Two-dimensional Ne⁸⁺: a lower bound from the local energy, built term by term

Electrons 1 and 2 move in the xy plane around a fixed nucleus of charge 10. Their distances from it are a and b, and from each other u, and ∇ acts on the coordinates of both. E is the ground-state energy. In units of 1/10 bohr and 100 hartree
  H = −∇²/2 + V, with V = −1/a − 1/b + 1/(10u).
A large variational calculation gives E ≈ −3.77067 (computed), and the continuum starts at −2. The task is to prove a lower bound without a basis set.

The configurations are |a − b| ≤ u ≤ a + b. The cosines of the triangle's angles at 1, 2 and the nucleus are c₁ = (a² + u² − b²)/(2au), c₂ = (b² + u² − a²)/(2bu) and c = (a² + b² − u²)/(2ab). The lowest state is unique and has no nodes, so it is a function of a, b and u that is symmetric in a and b. With Δ = ∇²,
  |∇a|² = 1, |∇b|² = 1, |∇u|² = 2, ∇a·∇b = 0, ∇a·∇u = c₁, ∇b·∇u = c₂, Δa = 1/a, Δb = 1/b, Δu = 2/u.

The local energy of φ = exp(−S) is
  W = Hφ/φ = V + ΔS/2 − |∇S|²/2.
For any state ψ of this form, integration by parts gives ⟨ψ|H − W|ψ⟩ = ∫|∇ψ − ψ∇φ/φ|²/2 ≥ 0, so E ≥ inf W (Barta's inequality). Here S must be finite inside the region. It may have cusps, but no kink across a surface, which would add a delta function to W. W is concave in the coefficients of S, so optimizing them is a convex problem with one constraint for each configuration, and only a few constraints are active. Adding a multiple of f to S changes W at the rate Δf/2 − ∇S·∇f. It can raise the best bound by at most its coefficient times the sum of these rates, weighted by the active constraints' Lagrange multipliers. Limits are for ε → 0⁺. Where W diverges, the constraint is that its leading coefficient is not negative, and the rates are those of that coefficient. The rates use the printed coefficients. Multipliers and optimized values are only computed. The multipliers add up to 1, apart from those where W diverges, and negligible ones are left out. “Proved” means that W ≥ the bound, with its denominators cleared, was verified rigorously for all configurations by Bernstein subdivision. Proved bounds are rounded down, and the gaps and their percentages come from the bounds and E as printed.

Start with S = α(a + b) + βu, for which
  W = (α − 2)/(2a) + (α − 2)/(2b) + (10β + 1)/(10u) − α² − β² − αβc₁ − αβc₂.
With β = 0 and α = 2, E ≥ −4 is proved, which leaves a gap of 0.23 to the computed E.
At the optimum, the active constraints are:
  (1) a = 1/ε + 0.5, b = 0.5, u = 1/ε (electron 1 far away, in line on the same side of the nucleus): W → −α² − β² + α − 2, multiplier 1
  (2) a = 0.5 + ε, b = ε, u = 0.5 (electron 2 at the nucleus, in line on the same side of the nucleus): εW → α/2 − 1, multiplier 6
Constraint (1) lies on a = 1/ε + b, u = 1/ε, where
  W → (α − 2)/(2b) − (α + β)²/2 − (α − β)²/2.

Each new term comes from a scan of simple ones, with constants sized from the variational wave function. Every candidate in turn is added, with all the coefficients roughly optimized, and one is picked by how much of the gap it closes, with a penalty for a long Δf. The other candidates shown are sampled afterwards, favouring those that gain, but leaving out any that beat it or nearly tie. Pairs of the candidates shown are tried too, though some may be skipped. A pair is kept only if it looks clearly better than those tried that include the term picked and have no tiny coefficient. The search also tries dropping a term that it added earlier, or changing any constant in it. These tries are reported only when they are adopted.

Round 1. About 120 candidates are tried for a term γf, including these:
  f = a²/(2 + a) + b²/(2 + b), Δf = 4/(2 + a) − 5a/(2 + a)² + 2a²/(2 + a)³ + 4/(2 + b) − 5b/(2 + b)² + 2b²/(2 + b)³.
  f = u²/(2 + a + b + u), Δf = 8/(2 + a + b + u) − u²/(a(2 + a + b + u)²) − u²/(b(2 + a + b + u)²) − 2u(5 + 2c₁ + 2c₂)/(2 + a + b + u)² + 4u²(2 + c₁ + c₂)/(2 + a + b + u)³.
  f = au/(a + u) + bu/(b + u).
  f = au/(0.5 + a + u)² + bu/(0.5 + b + u)².
  f = ln(1 + a + b − u), Δf = 1/(a(1 + a + b − u)) + 1/(b(1 + a + b − u)) − 2/(u(1 + a + b − u)) − 2(2 − c₁ − c₂)/(1 + a + b − u)².
  f = b²/(a + u) + a²/(b + u), Δf = 4/(a + u) − b²/(a(a + u)²) − 2b²/(u(a + u)²) − 4bc₂/(a + u)² + 2b²(3 + 2c₁)/(a + u)³ + 4/(b + u) − a²/(b(b + u)²) − 2a²/(u(b + u)²) − 4ac₁/(b + u)² + 2a²(3 + 2c₂)/(b + u)³.
The rates are left out, because not all their weighted sums are reliable.
With all the coefficients optimized again:
  f | best γ | bound
  a²/(2 + a) + b²/(2 + b) | −0.12 | −3.888
  u²/(2 + a + b + u) | no gain (meaning under about 1% of what is left to gain)
  au/(a + u) + bu/(b + u) | 0.049 | −3.934
  au/(0.5 + a + u)² + bu/(0.5 + b + u)² | no gain
  ln(1 + a + b − u) | no gain
  b²/(a + u) + a²/(b + u) | −0.020 | −3.910
Keep a²/(2 + a) + b²/(2 + b), so that S = α(a + b) + βu + γ(a²/(2 + a) + b²/(2 + b)).
With γ = −0.13, β = −0.01 and α = 2.01, E ≥ −3.892 is proved, which leaves a gap of 0.12.
At the optimum, the active constraints are:
  (1) a = 1.137, b = 0.127, u = 1.01 (in line on the same side of the nucleus): multiplier 0.71
  (2) a = 0.445, b = 0.285, u = 0.73 (in line on opposite sides of the nucleus): multiplier 0.29
Constraint (1) lies on a = b + ℓ, u = ℓ for some ℓ, where
  W = (α − 2)/(2b) + (10β + 1)/(10ℓ) + 2γ/(2 + b) − 5γb/(2(2 + b)²) + γb²/(2 + b)³ + 2γ/(2 + b + ℓ) − 5γ(b + ℓ)/(2(2 + b + ℓ)²) + γ(b + ℓ)²/(2 + b + ℓ)³ + (α − 2)/(2(b + ℓ)) − (α + β + 2γ(b + ℓ)/(2 + b + ℓ) − γ(b + ℓ)²/(2 + b + ℓ)²)²/2 − (α − β + 2γb/(2 + b) − γb²/(2 + b)²)²/2.

Round 2. About 120 candidates are tried for a term δf, including these:
  f = ab/(3 + a + b)², Δf = a/(b(3 + a + b)²) + b/(a(3 + a + b)²) − 6a/(3 + a + b)³ − 6b/(3 + a + b)³ + 12ab/(3 + a + b)⁴.
  f = au/(a + u) + bu/(b + u).
  f = ln(3 + u²), Δf = 24/(3 + u²)².
  f = (a − b)²/(0.3 + u), Δf = 2(a − b)/(a(0.3 + u)) − 2(a − b)/(b(0.3 + u)) + 4/(0.3 + u) − 2(a − b)²/(u(0.3 + u)²) + 4(a − b)(c₂ − c₁)/(0.3 + u)² + 4(a − b)²/(0.3 + u)³.
  f = u²/(a + b), Δf = 8/(a + b) − u²/(a(a + b)²) − u²/(b(a + b)²) − 4u(c₁ + c₂)/(a + b)² + 4u²/(a + b)³.
With all the coefficients optimized again:
  f | rates at (1), (2) | weighted sum | best δ | bound
  ab/(3 + a + b)² | 0.079, −0.043 | 0.044 | 0.35 | −3.877
  au/(a + u) + bu/(b + u) | 0.488, −1.44 | −0.071 | −0.044 | −3.885
  ln(3 + u²) | 0.78, −0.66 | 0.36 | 0.12 | −3.860
  (a − b)²/(0.3 + u) | −5.8, 1.9 | −3.6 | −0.017 | −3.847
  u²/(a + b) | 4.0, −4.1 | 1.7 | 0.024 | −3.858
Keep (a − b)²/(0.3 + u), so that S = α(a + b) + βu + γ(a²/(2 + a) + b²/(2 + b)) + δ(a − b)²/(0.3 + u).
With δ = −0.02, γ = −0.07, β = −0.035 and α = 2, E ≥ −3.848 is proved, which leaves a gap of 0.077.
At the optimum, the active constraints are:
  (1) a = 0.74, b = 0.233, u = 0.669 (63° apart as seen from the nucleus): multiplier 1
  (2) a = ε + ε², b = ε², u = ε (both at the nucleus, in line on the same side of the nucleus): ε²W → α/2 − 1, multiplier 2.2

Round 3. About 120 candidates are tried for a term ηf, including these:
  f = ln(0.3 + u), Δf = 2/(u(0.3 + u)) − 2/(0.3 + u)².
  f = au/(0.5 + a + u)² + bu/(0.5 + b + u)².
  f = u²/(0.5 + a + b + u), Δf = 8/(0.5 + a + b + u) − u²/(a(0.5 + a + b + u)²) − u²/(b(0.5 + a + b + u)²) − 2u(5 + 2c₁ + 2c₂)/(0.5 + a + b + u)² + 4u²(2 + c₁ + c₂)/(0.5 + a + b + u)³.
  f = au/(a + b + u) + bu/(a + b + u), Δf = (2a³b − 2a³u + 4a²b² − 2a²bu + 2a²u² + 2ab³ − 2ab²u + au³ − 2b³u + 2b²u² + bu³)/(abu(a + b + u)²).
  f = ln(0.3 + a² + b²), Δf = 8/(0.3 + a² + b²) − 4a²/(0.3 + a² + b²)² − 4b²/(0.3 + a² + b²)².
With all the coefficients optimized again:
  f | rates at (1), (2) | weighted sum | best η | bound
  ln(0.3 + u) | −1.1, 0 | −1.1 | −0.027 | −3.819
  au/(0.5 + a + u)² + bu/(0.5 + b + u)² | −0.69, 0 | −0.69 | −0.060 | −3.811
  u²/(0.5 + a + b + u) | 0.48, 0 | 0.48 | 0.096 | −3.805
  au/(a + b + u) + bu/(a + b + u) | −0.58, 0.13 | −0.29 | −0.053 | −3.836
  ln(0.3 + a² + b²) | −1.2, 0 | −1.2 | −0.0032 | −3.843
Keep u²/(0.5 + a + b + u), so that S = α(a + b) + βu + γ(a²/(2 + a) + b²/(2 + b)) + δ(a − b)²/(0.3 + u) + ηu²/(0.5 + a + b + u).
With η = 0.097, δ = −0.018, γ = −0.07, β = −0.0954 and α = 2, E ≥ −3.806 is proved, which leaves a gap of 0.035.
At the optimum, the active constraints are:
  (1) a = 0.48, b = 0.18, u = 0.66 (in line on opposite sides of the nucleus): multiplier 0.5
  (2) a = 1.05, b = 0.25, u = 0.8 (in line on the same side of the nucleus): multiplier 0.42
  (3) a = 0.99, b = 0.99, u = 0.13 (8° apart as seen from the nucleus): multiplier 0.08
  (4) a = ε + ε², b = ε², u = ε (both at the nucleus, in line on the same side of the nucleus): ε²W → α/2 − 1, multiplier 1.7

Round 4. About 110 candidates are tried for a term ζf, including these:
  f = ab/(1 + a + b), Δf = a/(b(1 + a + b)) + b/(a(1 + a + b)) − 3a/(1 + a + b)² − 3b/(1 + a + b)² + 4ab/(1 + a + b)³.
  f = ab/(0.5 + a + b + u), Δf = a/(b(0.5 + a + b + u)) + b/(a(0.5 + a + b + u)) − a(3 + 2c₂)/(0.5 + a + b + u)² − 2ab/(u(0.5 + a + b + u)²) − b(3 + 2c₁)/(0.5 + a + b + u)² + 4ab(2 + c₁ + c₂)/(0.5 + a + b + u)³.
  f = ab/(5 + a + b + u), Δf = a/(b(5 + a + b + u)) + b/(a(5 + a + b + u)) − a(3 + 2c₂)/(5 + a + b + u)² − 2ab/(u(5 + a + b + u)²) − b(3 + 2c₁)/(5 + a + b + u)² + 4ab(2 + c₁ + c₂)/(5 + a + b + u)³.
  f = ab/(0.3 + a + b), Δf = a/(b(0.3 + a + b)) + b/(a(0.3 + a + b)) − 3a/(0.3 + a + b)² − 3b/(0.3 + a + b)² + 4ab/(0.3 + a + b)³.
  f = au/(5 + a + u) + bu/(5 + b + u).
  f = (b − u)³/(0.5 + a)² + (a − u)³/(0.5 + b)².
With all the coefficients optimized again:
  f | rates at (1), (2), (3), (4) | weighted sum | best ζ | bound
  ab/(1 + a + b) | −0.056, −0.30, −0.79, 0 | −0.22 | −0.022 | −3.802
  ab/(0.5 + a + b + u) | −0.090, −0.16, −1.9, 0 | −0.26 | −0.073 | −3.797
  ab/(5 + a + b + u) | 0.013, −0.062, −0.53, 0 | −0.062 | −0.036 | −3.803
  ab/(0.3 + a + b) | −0.27, −0.48, −0.93, 0 | −0.41 | −0.024 | −3.800
  au/(5 + a + u) + bu/(5 + b + u) | −0.0083, −0.018, 2.3, 0 | 0.17 | 0.018 | −3.803
  (b − u)³/(0.5 + a)² + (a − u)³/(0.5 + b)² | 1.4, −4.0, −9.4, 0 | −1.7 | −0.0021 | −3.803
Keep ab/(0.5 + a + b + u), so that S = α(a + b) + βu + γ(a²/(2 + a) + b²/(2 + b)) + δ(a − b)²/(0.3 + u) + ηu²/(0.5 + a + b + u) + ζab/(0.5 + a + b + u).
With ζ = −0.07, η = 0.083, δ = −0.03, γ = −0.045, β = −0.094 and α = 2, E ≥ −3.798 is proved, which leaves a gap of 0.027.
At the optimum, the active constraints are:
  (1) a = 0.727, b = 0.13, u = 0.758 (99° apart as seen from the nucleus): multiplier 0.73
  (2) a = 0.71, b = 0.71, u = 0.27 (22° apart as seen from the nucleus): multiplier 0.27
  (3) a = ε + ε², b = ε², u = ε (both at the nucleus, in line on the same side of the nucleus): ε²W → α/2 − 1, multiplier 0.4

Round 5. About 110 candidates are tried for a term κf, including these:
  f = abu/(2 + a + b + u)².
  f = au/(5 + a + b + u) + bu/(5 + a + b + u).
  f = ln(2 + a − b + u) + ln(2 − a + b + u), Δf = 1/(a(2 + a − b + u)) − 1/(b(2 + a − b + u)) + 2/(u(2 + a − b + u)) − 2(2 + c₁ − c₂)/(2 + a − b + u)² − 1/(a(2 − a + b + u)) + 1/(b(2 − a + b + u)) + 2/(u(2 − a + b + u)) − 2(2 − c₁ + c₂)/(2 − a + b + u)².
  f = ln(0.3 + a − b + u) + ln(0.3 − a + b + u).
  f = a²/(2 + a + b + u) + b²/(2 + a + b + u).
With all the coefficients optimized again:
  f | rates at (1), (2), (3) | weighted sum | best κ | bound
  abu/(2 + a + b + u)² | 0.046, 0.041, 0 | 0.045 | 0.15 | −3.7910
  au/(5 + a + b + u) + bu/(5 + a + b + u) | 0.023, 0.52, 0 | 0.16 | 0.028 | −3.7937
  ln(2 + a − b + u) + ln(2 − a + b + u) | −0.89, 1.9, 0 | −0.14 | −0.018 | −3.7955
  ln(0.3 + a − b + u) + ln(0.3 − a + b + u) | −5.6, −1.5, 0 | −4.5 | −0.0027 | −3.7867
  a²/(2 + a + b + u) + b²/(2 + a + b + u) | 0.050, −0.61, 0 | −0.13 | −0.053 | −3.7905
Keep ln(0.3 + a − b + u) + ln(0.3 − a + b + u), so that S = α(a + b) + βu + γ(a²/(2 + a) + b²/(2 + b)) + δ(a − b)²/(0.3 + u) + ηu²/(0.5 + a + b + u) + ζab/(0.5 + a + b + u) + κ(ln(0.3 + a − b + u) + ln(0.3 − a + b + u)).
With κ = −0.0027, ζ = −0.1, η = 0.072, δ = −0.0397, γ = −0.037, β = −0.082 and α = 2.0005, E ≥ −3.7871 is proved, which leaves a gap of 0.016.

In all, S = 2.0005(a + b) − 0.082u − 0.037(a²/(2 + a) + b²/(2 + b)) − 0.0397(a − b)²/(0.3 + u) + 0.072u²/(0.5 + a + b + u) − 0.1ab/(0.5 + a + b + u) − 0.0027(ln(0.3 + a − b + u) + ln(0.3 − a + b + u))
gives E ≥ −3.7871. The gap is 7.2% of the first one, and 0.93% of the binding energy. Optimized, all the terms give −3.7867, and leaving out one that was added earlier would give:
  without a²/(2 + a) + b²/(2 + b): −3.819
  without (a − b)²/(0.3 + u): −3.826
  without u²/(0.5 + a + b + u): −3.816
  without ab/(0.5 + a + b + u): −3.805